A Delsarte–Yudin test of an eigenspace embedding of the folded 6-cube as a ground state of 1/r on S¹⁴

N = 32 classical particles lie on the unit sphere in ℝ¹⁵, and r is the chord between two. The energy E sums 1/r over all 496 pairs, and E₀ is its minimum. The candidate is the vertices of the folded 6-cube, which is distance-regular with intersection array {6, 5, 4; 1, 2, 6}, projected on the eigenspace −2 of its adjacency matrix and normalized.

Bounds are rounded outwards (lower ones down, upper ones up). Unlike other decimals, differences from a bound (also as percentages) use its printed value, and shares of the slack are rounded so that they add up.

A vertex has 6, 15, 10 others at graph distances 1, 2, 3. The eigenvalue equation for the inner products t_i at distance i reads 6t₁ = −2, 1 + 5t₂ = −2t₁, 2t₁ + 4t₃ = −2t₂, so they are −1/3, −1/15, 1/5. Their squares sum to 32/15 over all vertices, which confirms the dimension 32/(32/15) = 15.

With t = x·y = 1 − r²/2, a pair has f(t) = 1/(2 − 2t)^(1/2). The zonal polynomials of S¹⁴ are P₁ = t, P₂ = (15t² − 1)/14, P₃ = (17t³ − 3t)/14, P₄ = (323t⁴ − 102t² + 3)/224, P₅ = (399t⁵ − 190t³ + 15t)/224, … Decimals are calculated from unrounded values, and then rounded.
t | partners n | f | P₂ | P₃ | P₄ | P₅
−1/3 | 6 | 0.6123724 | 1/21 | 5/189 | −11/567 | 1/567
−1/15 | 15 | 0.6846532 | −1/15 | 47/3375 | 577/50625 | −1067/253125
1/5 | 10 | 0.7905694 | −1/35 | −29/875 | −11/4375 | 157/21875
So E/N = ½ Σ n f = 10.92486. The candidate's structure factors S_k = 1 + Σ n P_k are S₁ = 0, S₂ = 0, S₃ = 544/525, S₄ = 4864/4725, S₅ = 13376/13125, so it's a 2-design. Any configuration's S_k are sums of squares, and for h = Σ c_k P_k,
2E/N = 32c₀ − h(1) + Σ n (f − h) + Σ_(k≥1) c_k S_k.
A bound needs h ≤ f and c₁, c₂, … ≥ 0.

Interpolating f at its own −1/3, −1/3, −1/15, −1/15, 1/5, 1/5 gives Newton coefficients 0.6123724, 0.2296397, 0.1552995, 0.119041, 0.1245325, 0.1361671, and h = 0.7271912 + 0.399467 P₁ + 0.308033 P₂ + 0.2384615 P₃ + 0.1430221 P₄ + 0.0764447 P₅. It proves E₀/N ≥ 10.6887, and misses the candidate by (c₃S₃ + c₄S₄ + c₅S₅)/2 ≈ 0.236.

In an ideal 3-design, the 31 partners would have Σt = −1, Σt² = 17/15, Σt³ = −1. Gauss quadrature puts them at the roots of 120t² + 105t − 1, that is at −0.8844, 0.0094, with weights 1.45, 29.55. Let h touch f nearby. The divided differences of f at −4/5, −4/5, 0, 0 are
order 0: 0.5270463, 0.5270463, 0.7071068, 0.7071068
order 1: 0.1464017, 0.2250756, 0.3535534
order 2: 0.09834236, 0.1605972
order 3: 0.07781855
Newton's products expand as
t + 4/5 = 4/5 + P₁
(t + 4/5)² = 53/75 + (8/5) P₁ + (14/15) P₂
(t + 4/5)²t = 8/75 + (347/425) P₁ + (112/75) P₂ + (14/17) P₃
So h = 0.7219636 + 0.3672861 P₁ + 0.2079952 P₂ + 0.06408587 P₃. The slack f − h = (t + 4/5)²t² f⁽⁴⁾(ξ)/24 is nonnegative, like every derivative of f. Hence E₀/N ≥ (32c₀ − h(1))/2 ≈ (32 × 0.7219636 − 1.361331)/2, and
10.8707 ≤ E₀/N ≤ 10.9249.

These bounds differ by 0.0542, which is 15% of the 0.356 saved over random positions. Of the slack, 6.9% comes from t = −1/3, 2.1% from t = −1/15, 29.7% from t = 1/5 and 61.3% from S₃. The candidate is not a ground state: numerical descent reaches a verified E/N ≤ 10.8744, which is below the candidate's E/N by 0.0505, or 93% of the gap. So 10.8707 ≤ E₀/N ≤ 10.8744.

Lower degrees give 10.78 (degree 1, contacts at −0.032) and 10.866 (degree 2, contacts at −1, 0.004).